Interstitial ordering on the honeycomb lattice, with V₁, V₂, V₃, V₄ and V₅

The infinite honeycomb lattice consists of the integer points (x, y) with x − y not divisible by 3, with metric R² = x² + xy + y². Each site has an occupation n = 0 or 1, and H = Σ V nᵢnⱼ, counting each pair once, with couplings labelled by symmetry class. The particles model guest atoms in one gallery of prismatic sites, ignoring any lower symmetry of the host.

class | R² | example | pairs per site
1 | 1 | (1,0) to (0,1) | 3/2
2 | 3 | (2,0) to (0,1) | 3
3 | 4 | (−1,0) to (1,0) | 3/2
4 | 7 | (−2,0) to (0,1) | 3
5 | 9 | (−2,0) to (1,0) | 3

Bound the least energy per site E₀ at each filling θ from 0 to 1/2, for (V₁, V₂, V₃, V₄, V₅) = (20, 8, −7, 4, −1), (6, 2, 2, −1, 1) and (12, 8, 7, −6, −9).

With spatial averages θ = ⟨n⟩ and P = ⟨nᵢnⱼ⟩, the energy per site is E = (3/2)V₁P₁ + 3V₂P₂ + (3/2)V₃P₃ + 3V₄P₄ + 3V₅P₅. An inequality that holds in every state of a small cluster can be averaged over all the cluster's symmetry images. That makes it a linear constraint on these moments in any configuration, periodic or not. Below, a, b, c, … are the values on a cluster's sites, in order, and brackets give the classes of their pairs. Coexisting domains of two structures attain the chord between their points (θ, E). Kanamori's method proves a chord to be E₀ by writing E minus the chord as a sum of nonnegative terms.

For (20, 8, −7, 4, −1), E = 30P₁ + 24P₂ − (21/2)P₃ + 12P₄ − 3P₅. A search of periodic cells suggests these structures, with moments (θ, P₁, P₂, P₃, P₄, P₅):
I: the empty lattice; (0, 0, 0, 0, 0, 0); E = 0
II: particles only at (0,1), (2,1), with periods (2,2), (−2,4) (8-site 2×2 cell); (1/4, 0, 0, 1/4, 0, 0); E = −21/8
III: particles only where x + y ≡ 0 mod 2 (4-site cell); (1/2, 1/6, 1/6, 1/2, 1/6, 1/6); E = 21/4

On the straight row a (−1,0), b (1,0), c (2,0) [bc in class 1; ab in 3; ac in 5], the integer N = b+c−a has ⟨N⟩ = θ and ⟨N²⟩ = 3θ + 2P₁ − 2P₃ − 2P₅, so N(N−1) ≥ 0 gives L₁ = θ + P₁ − P₃ − P₅ ≥ 0.
Chord I–II is exact, as E + (21/2)θ = (21/2)L₁ + (39/2)P₁ + 24P₂ + 12P₄ + (15/2)P₅ ≥ 0.
On (−1,0), (1,0) [in class 3], L₂ = ⟨b(1−a)⟩ = θ − P₃ ≥ 0.
On the triangle a (−1,0), b (2,0), c (0,2) [bc in 3; ac in 4; ab in 5], (a+b−c)(a+b−c−1) ≥ 0 gives L₃ = θ − P₃ − P₄ + P₅ ≥ 0.
On a (0,−1), b (1,0), c (2,0), d (−1,1) [bc in 1; ab, ad, bd in 2; ac, cd in 4], N = a+b+c+d has ⟨N⟩ = 4θ and ⟨N²⟩ = 4θ + 2P₁ + 6P₂ + 4P₄, so (N−1)(N−2) ≥ 0 gives L₄ = 1 − 4θ + P₁ + 3P₂ + 2P₄ ≥ 0.
On the parallelogram a (1,0), b (2,0), c (−1,1), d (0,1) [ab, ad, cd in 1; ac, bd in 2; bc in 4], N = a+b+c+d has ⟨N⟩ = 4θ and ⟨N²⟩ = 4θ + 6P₁ + 4P₂ + 2P₄, so (N−1)(N−2) ≥ 0 gives L₅ = 1 − 4θ + 3P₁ + 2P₂ + P₄ ≥ 0.
Chord II–III is exact, as E − ((63/2)θ − 21/2) = (9/2)L₁ + (9/2)L₂ + (3/2)L₃ + 3L₄ + (15/2)L₅ ≥ 0.

So at chemical potential μ the ground state has θ = 1/4 for −21/2 < μ < 63/2. A linear program at fixed θ also bounds E₀, starting from the range that the one-site moment leaves each term alone (Fréchet's inequalities). The table gives its bound at the θ of II and III as larger clusters are admitted, and the worst gap there, relative to the 63/8 by which III beats a random arrangement with the same θ, which has E = 105/8.

θ | 1/4 | 1/2 | gap
each term alone (Fréchet) | −27/8 | −27/4 | 152%
plus L on ≤ 3 sites | −21/8 | −21/4 | 133%
plus L on ≤ 4 sites | −21/8 | 21/4 | 0

For (6, 2, 2, −1, 1), E = 9P₁ + 6P₂ + 3P₃ − 3P₄ + 3P₅. The candidates are:
I: θ = 0, E = 0
IV: particles only where 4x − y ≡ 1, 8 mod 18 (12-site cell); (1/6, 0, 0, 0, 1/12, 0); E = −1/4
V: particles only where x − y ≡ 1, 5 mod 9 (6-site cell); (1/3, 0, 1/9, 1/9, 2/9, 0); E = 1/3
VI: particles only at (0,−1), (2,0), (−1,1), (0,1), (1,2), (1,3), with periods (3,−3), (3,3) (12-site cell); (1/2, 1/9, 5/18, 2/9, 1/3, 1/6); E = 17/6

On (1,0), (3,1), (0,2) [ac in 2; ab, bc in 4], (a−b+c)(a−b+c−1) ≥ 0 gives L₆ = θ + P₂ − 2P₄ ≥ 0.
Chord I–IV is exact, as E + (3/2)θ = (3/2)L₆ + 9P₁ + (9/2)P₂ + 3P₃ + 3P₅ ≥ 0.
On a (1,0), b (2,0), c (3,1), d (0,2) [ab in 1; ad, bc in 2; bd in 3; ac, cd in 4], N = a+b−c+d has ⟨N⟩ = 2θ and ⟨N²⟩ = 4θ + 2P₁ + 2P₃ − 4P₄, so N(N−1) ≥ 0 gives L₇ = θ + P₁ + P₃ − 2P₄ ≥ 0.
On the regular hexagon a (1,0), b (2,0), c (0,1), d (2,1), e (0,2), f (1,2) [ab, ac, bd, ce, df, ef in 1; ad, ae, bc, bf, cf, de in 2; af, be, cd in 3], N = a+b+c+d+e+f has ⟨N⟩ = 6θ and ⟨N²⟩ = 6θ + 12P₁ + 12P₂ + 6P₃, so (N−1)(N−2) ≥ 0 gives L₈ = 1 − 6θ + 6P₁ + 6P₂ + 3P₃ ≥ 0.
Chord IV–V is exact, as E − ((7/2)θ − 5/6) = L₆ + (1/2)L₇ + (5/6)L₈ + (7/2)P₁ + 3P₅ ≥ 0.
On (0,−1), (1,0), (2,0) [bc in 1; ab in 2; ac in 4], (b+c−a)(b+c−a−1) ≥ 0 gives L₉ = θ + P₁ − P₂ − P₄ ≥ 0.
On (0,1), (3,1), (0,4) [all pairs in class 5], (a+b+c−1)(a+b+c−2) ≥ 0 gives L₁₀ = 1 − 3θ + 3P₅ ≥ 0.
On a (1,−1), b (−1,0), c (1,0), d (2,0), e (0,2) [ac, cd in 1; ab, ad, ce in 2; bc, de in 3; ae, be in 4; bd in 5], N = a+b+c+d−e has ⟨N⟩ = 3θ and ⟨N²⟩ = 5θ + 4P₁ + 2P₂ − 4P₄ + 2P₅, so (N−1)(N−2) ≥ 0 gives L₁₁ = 1 − 2θ + 2P₁ + P₂ − 2P₄ + P₅ ≥ 0.
On the sites of L₈, N = a+b+c+d+e+f has ⟨N⟩ = 6θ and ⟨N²⟩ = 6θ + 12P₁ + 12P₂ + 6P₃, so (N−2)(N−3) ≥ 0 gives L₁₂ = 1 − 4θ + 2P₁ + 2P₂ + P₃ ≥ 0.
Chord V–VI is exact, as E − (15θ − 14/3) = L₉ + (2/3)L₁₀ + L₁₁ + 3L₁₂ ≥ 0.
So θ = 1/6 for −3/2 < μ < 7/2 and θ = 1/3 for 7/2 < μ < 15.

For (12, 8, 7, −6, −9), E = 18P₁ + 24P₂ + (21/2)P₃ − 18P₄ − 27P₅. The candidates are:
I: θ = 0, E = 0
VII: particles only at (1,0), with periods (3,0), (0,3) (6-site √3×√3 cell); (1/6, 0, 0, 0, 0, 1/6); E = −9/2
VIII: particles only where x + y ≡ 0 mod 3 (6-site √3×√3 cell); (1/3, 1/9, 0, 1/9, 1/9, 1/3); E = −47/6
IX: particles only at (1,0), (0,1), (2,1), with periods (3,0), (0,3) (6-site √3×√3 cell); (1/2, 2/9, 1/6, 2/9, 2/9, 1/2); E = −43/6

On the sites of L₃, (b+c−a)(b+c−a−1) ≥ 0 gives L₁₃ = θ + P₃ − P₄ − P₅ ≥ 0.
Chord I–VII is exact, as E + 27θ = 9L₁ + 18L₁₃ + 9P₁ + 24P₂ + (3/2)P₃ ≥ 0.
On (−2,0), (1,0), (0,1) [bc in 1; ac in 4; ab in 5], (b+c−a)(b+c−a−1) ≥ 0 gives L₁₄ = θ + P₁ − P₄ − P₅ ≥ 0.
Chord VII–VIII is exact, as E − (−20θ − 7/6) = 9L₁ + (7/6)L₈ + 16L₁₃ + 2L₁₄ + 17P₂ ≥ 0.
On (2,0), (0,1), (1,2) [all pairs in class 2], (a+b+c−1)(a+b+c−2) ≥ 0 gives L₁₅ = 1 − 3θ + 3P₂ ≥ 0.
Chord VIII–IX is exact, as E − (4θ − 55/6) = 9L₁ + (7/2)L₁₂ + 16L₁₃ + 2L₁₄ + (17/3)L₁₅ ≥ 0.
So θ = 1/6 for −27 < μ < −20 and θ = 1/3 for −20 < μ < 4. At θ = 1/2 the linear program's bound, with Fréchet's inequalities always kept, drops from −43/6 to −31/4 without L₁₂, −19/2 without L₁₃, −73/10 without L₁₄ and −123/14 without L₁₅. No other single L matters there.

The searches whose results were kept took 0.05 s, with candidate clusters and inequalities already listed.